The saturation field of a spin-½ Heisenberg strip with three sites, three triangles and two squares per cell

Each cell n ∈ ℤ has spins aₙ, bₙ and cₙ of length ½ (ħ = 1), and

H = H₀ − h Sᶻ_total, with H₀ = Σₙ [−aₙ·bₙ − aₙ·cₙ + 2 aₙ·bₙ₊₁ − bₙ·cₙ − bₙ·aₙ₊₁ − cₙ·bₙ₊₁ − cₙ·aₙ₊₂].

Bracket h_sat, the least h at which the polarized state is a ground state.

Bounds and percentage ranges are rounded outwards (lower ends down, upper ends up), but values after ≈ are rounded to the nearest. Excesses come from the printed numbers.

The polarized state has ⟨H₀⟩ = −6 × 1/4 + 2 × 1/4 = −1 per cell. A magnon (one spin lowered by a step) of momentum k costs an eigenvalue of h + T, where the Hermitian matrix T has

T_aa = 1, T_bb = 1, T_cc = 2, T_ab = −0.5 + e^(ik) − 0.5 e^(−ik), T_ac = −0.5 (1 + e^(−2ik)), T_bc = −0.5 (1 + e^(−ik)).

With u = cos k, det(h + T) = h³ + 4h² + u²h + 2h + 2u³ + 3u² − 1.5u − 3.5. This is h(h + 3)(h + 1) at k = 0 and h³ + 4h² + 3h − 1 at k = π. Over all k, the largest root in h occurs at k ≈ 0.443π. Below it a magnon lowers the energy, so h_sat ≥ h₁ ≈ 0.69288.

For each spin let ν = ½ − Sᶻ and β = S⁺. Then, summing the quadratic form over sites, H = const + β†(h + T)β + V, with

V = Σₙ [−ν(aₙ)ν(bₙ) − ν(aₙ)ν(cₙ) + 2 ν(aₙ)ν(bₙ₊₁) − ν(bₙ)ν(cₙ) − ν(bₙ)ν(aₙ₊₁) − ν(cₙ)ν(bₙ₊₁) − ν(cₙ)ν(aₙ₊₂)].

Magnons attract through ν(aₙ)ν(bₙ), ν(aₙ)ν(cₙ), ν(bₙ)ν(cₙ), ν(bₙ)ν(aₙ₊₁), ν(cₙ)ν(bₙ₊₁) and ν(cₙ)ν(aₙ₊₂), so h₁ might not suffice.

N magnons that change H₀ by E prove h_sat ≥ −E/N. Each row below limits the span from the first magnon to the last, in sites ordered a₁, b₁, c₁, a₂, …, which cramps the larger N.

N | greatest span | states | momentum | mean span | h_sat ≥ | above h₁?
2 | 48 | 144 | π | 4.9 | 0.7318 | yes
3 | 24 | 828 | 0.6π | 10.4 | 0.7108 | yes
4 | 16 | 1680 | 0 | 9.0 | 0.6874 | no
5 | 12 | 1485 | 0 | 8.4 | 0.5576 | no
6 | 12 | 2376 | 0.45π | 8.6 | 0.4992 | no

The two magnons favour a₁b₁ (26%), b₁b₂ (16%) and a₁a₂ (13%), with the rest spread over other configurations. A matrix-product state of bond dimension 16 has ⟨H₀⟩ ≤ −1.30894 and ⟨Sᶻ⟩ ≥ 1.07897 per cell, which gives h_sat ≥ (−1 + 1.30894)/(1.5 − 1.07897) ≥ 0.7337.

From above, H is the sum of the translates of

K = −(1/2) (a₂·b₂ + a₃·b₃ + c₁·b₂ + c₂·b₃) − a₂·c₂ + 2 a₂·b₃ − b₂·c₂ − b₂·a₃ − c₁·a₃ − h[(1/2) (aᶻ₂ + aᶻ₃ + bᶻ₂ + bᶻ₃ + cᶻ₁ + cᶻ₂)],

whose polarized state lies below all its states with 1, 2, 3 and 4 magnons beyond h ≈ 2.8271, 1.414, 0.942 and 0.707 respectively (no larger number needs more than the highest of these), so h_sat ≤ 2.828. Longer runs of sites, and added terms that cancel between translates, give these upper bounds:

best cluster tried of each length | equal shares | best terms added | excess over 0.7337 | time
c₁…b₃ | 2.828 | 0.947 | 29% | 0.09 s
a₁…a₃ | 3.261 | 0.838 | 14% | 0.1 s
a₁…b₃ | 1.557 | 0.820 | 12% | 0.3 s
c₁…b₄ | 1.555 | 0.810 | 10% | 0.8 s
b₁…b₄ | 1.938 | 0.793 | 8.1% | 5 s

So 0.7337 ≤ h_sat ≤ 0.793, which exceeds h₁ by 5.8 to 14.5%. The lower bound comes from the matrix-product state, and the upper from the row b₁…b₄, by separate certificates that are not printed.

With coupling g on aₙ·bₙ + aₙ·cₙ + bₙ·cₙ + bₙ·aₙ₊₁ + cₙ·bₙ₊₁ + cₙ·aₙ₊₂, and 2, 3 and 4 magnons kept within spans of only 32, 16 and 10 sites, which can understate or hide their binding:

g | h₁ | reached at | from 2 to 4 magnons | best upper bound on c₁…b₄
−0.25 | 1.6455 | k ≈ 0.556π | 1.6498 (N = 2) | 1.6774
−0.5 | 1.3044 | k ≈ 0.525π | 1.3252 (N = 2) | 1.3734
−1.5 | 0.2415 | cos k = 1/2 | 0.2435 (N = 2) | 0.3621